Closed-walk bounds for the Kitaev model on the anisotropic honeycomb lattice, K = (1, 3)

Spins 1/2, with their three Pauli matrices Γ, sit on the infinite anisotropic honeycomb lattice. Its 2D cell has two sites (A1, A2), and A2(−1,0) is A2 shifted by (−1,0) cells. Each cell's three bonds form two symmetry classes:
class 1, K₁ = 1: A1–A2, A1–A2(−1,0) (making chains)
class 2, K₂ = 3: A1–A2(0,−1) (making dimers)
A site uses a different Γ for each of its bonds in H = Σ K ΓᵢΓⱼ. Bound the ground-state energy per site, e, without assuming a flux sector.

Bounds are rounded outwards (lower ones down, upper ones up), and any percentage after “over” down. Gaps come from the printed bounds.

Kitaev's mapping turns H into free Majorana fermions with conserved bond signs uᵢⱼ = −uⱼᵢ = ±1. For the best signs, e = −⟨|ε|⟩/2, averaged over the eigenvalues ε of Mᵢⱼ = iKuᵢⱼ. Row sums show |ε| ≤ 5. The moments μₙ = ⟨εⁿ⟩ count closed walks, and odd loops cancel against their reverses. Let w₁, w₂, w₃ be the mean product of iu around these loops, from −1 (π flux) to 1:
w₁: A1–A2–A1(1,0)–A2(1,−1)–A1(1,−1)–A2(0,−1), one hexagon a cell
w₂: A1–A2–A1(0,1)–A2(0,1)–A1(1,1)–A2(1,0)–A1(1,0)–A2(1,−1)–A1(1,−1)–A2(0,−1), two decagons a cell
w₃: A1–A2–A1(1,0)–A2(1,0)–A1(2,0)–A2(2,−1)–A1(2,−1)–A2(1,−1)–A1(1,−1)–A2(0,−1), one decagon a cell
With ΣK² = 11 at A1,
  μ₂ = 11
  μ₄ = 159
  μ₆ = 2639 + 54w₁
  μ₈ = 47167 + 3168w₁
  μ₁₀ = 881631 + 119160w₁ + 1620w₂ + 90w₃

Cauchy–Schwarz gives e ≥ −√μ₂/2 ≥ −1.6584. An even polynomial that touches t = |ε| from above at 3 and 4 uses more:
  8784 + 2245t² − 62t⁴ + t⁶ − 8232t = (t − 3)²(t − 4)²(61 + 14t + t²) ≥ 0.
Averaging gives 8232⟨|ε|⟩ ≤ 26260 + 54w₁, which is at most 26314, at w₁ = 1. So e ≥ −13157/8232 > −1.5983.

For a trial sector, take u = 1 along each bond as listed, but −1 on A1–A2(0,−1), repeated in every cell. Then w₁ = 1, w₂ = 1 and w₃ = 1, and this sector has μ₄ = 159 and μ₆ = 2693. Hölder's inequality gives e ≤ −√(μ₂³/μ₄)/2 ≤ −1.4466, and polynomials under |ε| of degree 8, 12, 16, 20 and 60 give −1.5534, −1.5740, −1.5811, −1.5836 and −1.5852. An uncertified band sum is −1.5853.

Any even polynomial above |ε| on [0, 5] bounds e from below once every loop is given its worst flux. A linear program picks one of each degree, and Sturm's theorem checks it. The last two columns describe the uncertified optimum, and like the gap they use the loop relations.
degree | loop types | e ≥ | with loop relations | relative gap to −1.5852 | touches at t | w₁, w₂, w₃
2 | 0 | −1.6584 | −1.6584 | 4.6% | 3.3 | –
4 | 0 | −1.6116 | −1.6116 | 1.7% | 2.9, 5.0 | –
6 | 1 | −1.5952 | −1.5952 | 0.63% | 2.5, 4.3 | 1
8 | 1 | −1.5902 | −1.5902 | 0.32% | 2.2, 3.9, 5.0 | 1
10 | 3 | −1.5875 | −1.5875 | 0.15% | 1.9, 3.4, 4.7 | 1, 1, 1
12 | 4 | −1.5866 | −1.5865 | 0.082% | 1.8, 3.2, 4.4, 5.0 | 1, 1, 1
14 | 12 | −1.5859 | −1.5859 | 0.044% | 1.6, 2.9, 4.0, 4.8 | 1, 1, 1
16 | 19 | −1.5858 | −1.5857 | 0.032% | 1.5, 2.8, 3.8, 4.6, 5.0 | 1, 1, 1
18 | 53 | −1.5855 | −1.5855 | 0.019% | 1.5, 2.6, 3.5, 4.4, 4.9 | 1, 1, 1
20 | 102 | −1.5855 | −1.5854 | 0.013% | 1.4, 2.4, 3.3, 4.1, 4.7, 5.0 | 1, 1, 1
Two loops of type 1 merge into one of type 3, whose sign is their product. That relation requires 2w₁ − w₃ ≤ 1. Without the relations, the optimum at degree 12 has w₁ = 1 and w₃ = −1, which makes the left side 3.

The best lower bound is the table's entry for degree 20 with loop relations, from a separate polynomial that isn't printed. So −1.5854 ≤ e ≤ −1.5852. At degree 20 with the loop relations, w₁ ≤ 0.74 would force e ≥ −1.5851, so over 87% of those hexagons have zero flux; and w₂ ≤ 0.57 would force e ≥ −1.5851, so over 78% of those decagons have zero flux; and w₃ ≤ 0.53 would force e ≥ −1.5851, so over 76% of those decagons have zero flux.